Diffusion coefficient of a lattice gas whose particles have two internal states

Each site of an infinite chain is empty (0) or holds one particle, in state X or Y. Strings of adjacent sites change at these rates, which add where two rules make the same change:
X0 ⇌ 0X: 4 both ways
Y0 ⇌ 0Y: 1 both ways
X0 ⇌ Y0: 1/4 forward, 3/4 back
0X ⇌ 0Y: 1/4 forward, 3/4 back
In equilibrium the sites are independent, and 0, X, Y have probabilities 3/7, 3/7, 1/7. Particles are conserved, so there is no gap: if nothing else is conserved, hydrodynamics predicts that a wave of small wave number k relaxes at the rate Dk². Bound the Green–Kubo coefficient D.

Bounds are rounded outwards (lower ones down, upper ones up). Percentages come from the printed bounds, and the one after “at least” is rounded down.

The density is 4/7, and the particle number's variance per site is χ = 12/49. By the Varadhan–Spohn formula, Dχ is the infimum of ΣPc(d + δG)². The sum is over the forward moves, of probability P, rate c and particle displacement d, and δG is the change in any weighted count G of local patterns. G = 0 gives Dχ ≤ (9/49)(4) + (3/49) = 39/49, so D ≤ 13/4.

Upper bounds. Let N count a pattern, with * for any site. Scaling one count optimally removes b²/A, where b = ΣPc·d·δG and A = ΣPc·δG². For G = N(XY) − N(YX), the flux Pc splits by (d, δG), apart from (0, 0), as (0, −1): 9/343, (0, 1): 9/343, (1, −2): 27/2401, (1, −1): 72/2401, (1, 0): 192/343, (1, 1): 432/2401, (1, 2): 36/2401. The distinct gains from a pattern of up to 3 sites that contains no 0, alone or less its mirror image:
G | b | A | D ≤
N(XY) | 27/343 | 54/343 | 3.090
N(XXY) | 81/2401 | 162/2401 | 3.182
N(XYY) | 27/2401 | 54/2401 | 3.228
N(XY) − N(YX) | 54/343 | 18/49 | 2.975
N(XXY) − N(YXX) | 162/2401 | 0.1446 | 3.122
N(XYY) − N(YYX) | 54/2401 | 774/16807 | 3.206
Together, N(XY) − N(YX) and N(X*Y) − N(Y*X) have A = [[882,−504], [−504,1116]]/2401 and b = (54/343, 0). The weights −A⁻¹b = (−93/161, −6/23) remove b·A⁻¹b, and give D ≤ 2.879.

Lower bounds. Take other reversible rates a, of either sign, on the same moves, such that forward minus backward rates in a window equal h(window less its last site) − h(window less its first). Then ΣPa·δG = 0 for every G, and Cauchy–Schwarz gives Dχ ≥ (ΣPad)²/Σ(Pa²/c).
With each rule padded to 2 sites, take a = 16 for X0→0X (c = 4), 12 for Y0→0Y (c = 1), −1 for X0→Y0 (c = 1/4), 1 for 0X→0Y (c = 1/4). Here c counts only the rules as padded. Then h = 15[X] + 15[Y], where brackets test a pattern. So Dχ ≥ (180/49)²/(1080/49), and D ≥ 5/2.
With each rule padded to 4 sites, take a = 42 for 0X00→00X0 (c = 4), 37 for 0X0X→00XX (c = 4), 37 for 0X0Y→00XY (c = 4), 37 for XX00→X0X0 (c = 4), 32 for XX0X→X0XX (c = 4), 32 for XX0Y→X0XY (c = 4), 37 for YX00→Y0X0 (c = 4), 32 for YX0X→Y0XX (c = 4), 32 for YX0Y→Y0XY (c = 4), 18 for 0Y00→00Y0 (c = 1), 21 for 0Y0X→00YX (c = 1), 21 for 0Y0Y→00YY (c = 1), 21 for XY00→X0Y0 (c = 1), 24 for XY0X→X0YX (c = 1), 24 for XY0Y→X0YY (c = 1), 21 for YY00→Y0Y0 (c = 1), 24 for YY0X→Y0YX (c = 1), 24 for YY0Y→Y0YY (c = 1), −1 for 0X00→0Y00 (c = 1/4), 1 for 0X0X→0Y0X (c = 1/4), 1 for 0X0Y→0Y0Y (c = 1/4), −4 for XX00→XY00 (c = 1/4), −2 for XX0X→XY0X (c = 1/4), −2 for XX0Y→XY0Y (c = 1/4), −4 for YX00→YY00 (c = 1/4), −2 for YX0X→YY0X (c = 1/4), −2 for YX0Y→YY0Y (c = 1/4), 1 for 00X0→00Y0 (c = 1/4), 4 for 00XX→00YX (c = 1/4), 4 for 00XY→00YY (c = 1/4), −1 for X0X0→X0Y0 (c = 1/4), 2 for X0XX→X0YX (c = 1/4), 2 for X0XY→X0YY (c = 1/4), −1 for Y0X0→Y0Y0 (c = 1/4), 2 for Y0XX→Y0YX (c = 1/4), 2 for Y0XY→Y0YY (c = 1/4). Here c counts only the rules as padded. Then h = 41[*X*] − 8[*XX] − 8[*XY] + 21[*Y*] + 12[*YX] + 12[*YY] + 3[X*X] + 3[X*Y] − 8[XX*] + 5[XXX] + 5[XXY] + 12[XY*] − 15[XYX] − 15[XYY] + 3[Y*X] + 3[Y*Y] − 8[YX*] + 5[YXX] + 5[YXY] + 12[YY*] − 15[YYX] − 15[YYY]. So Dχ ≥ (2736/343)²/(97.711), and D ≥ 2.658.

Optimizing over all patterns, or all such rates, within a window:
sites | independent choices of a | D ≥ | D ≤ | seconds
2 | 2 | 2.500 | 2.975 | <0.01
3 | 4 | 2.500 | 2.875 | <0.01
4 | 13 | 2.660 | 2.835 | 0.07
5 | 35 | 2.666 | 2.818 | 0.6
6 | 110 | 2.735 | – | 0.5

So 2.735 ≤ D ≤ 2.818, a width of 2.9% of the upper bound. The uncorrelated estimate G = 0 is too high by at least 15%. With the same rates at other densities (a on 5 sites, G on 4):
density | bound from G = 0 | D ≥ | D ≤
4/31 | 3.250 | 3.046 | 3.134
4/13 | 3.250 | 2.850 | 2.997
4/5 | 3.250 | 2.563 | 2.721
12/13 | 3.250 | 2.522 | 2.668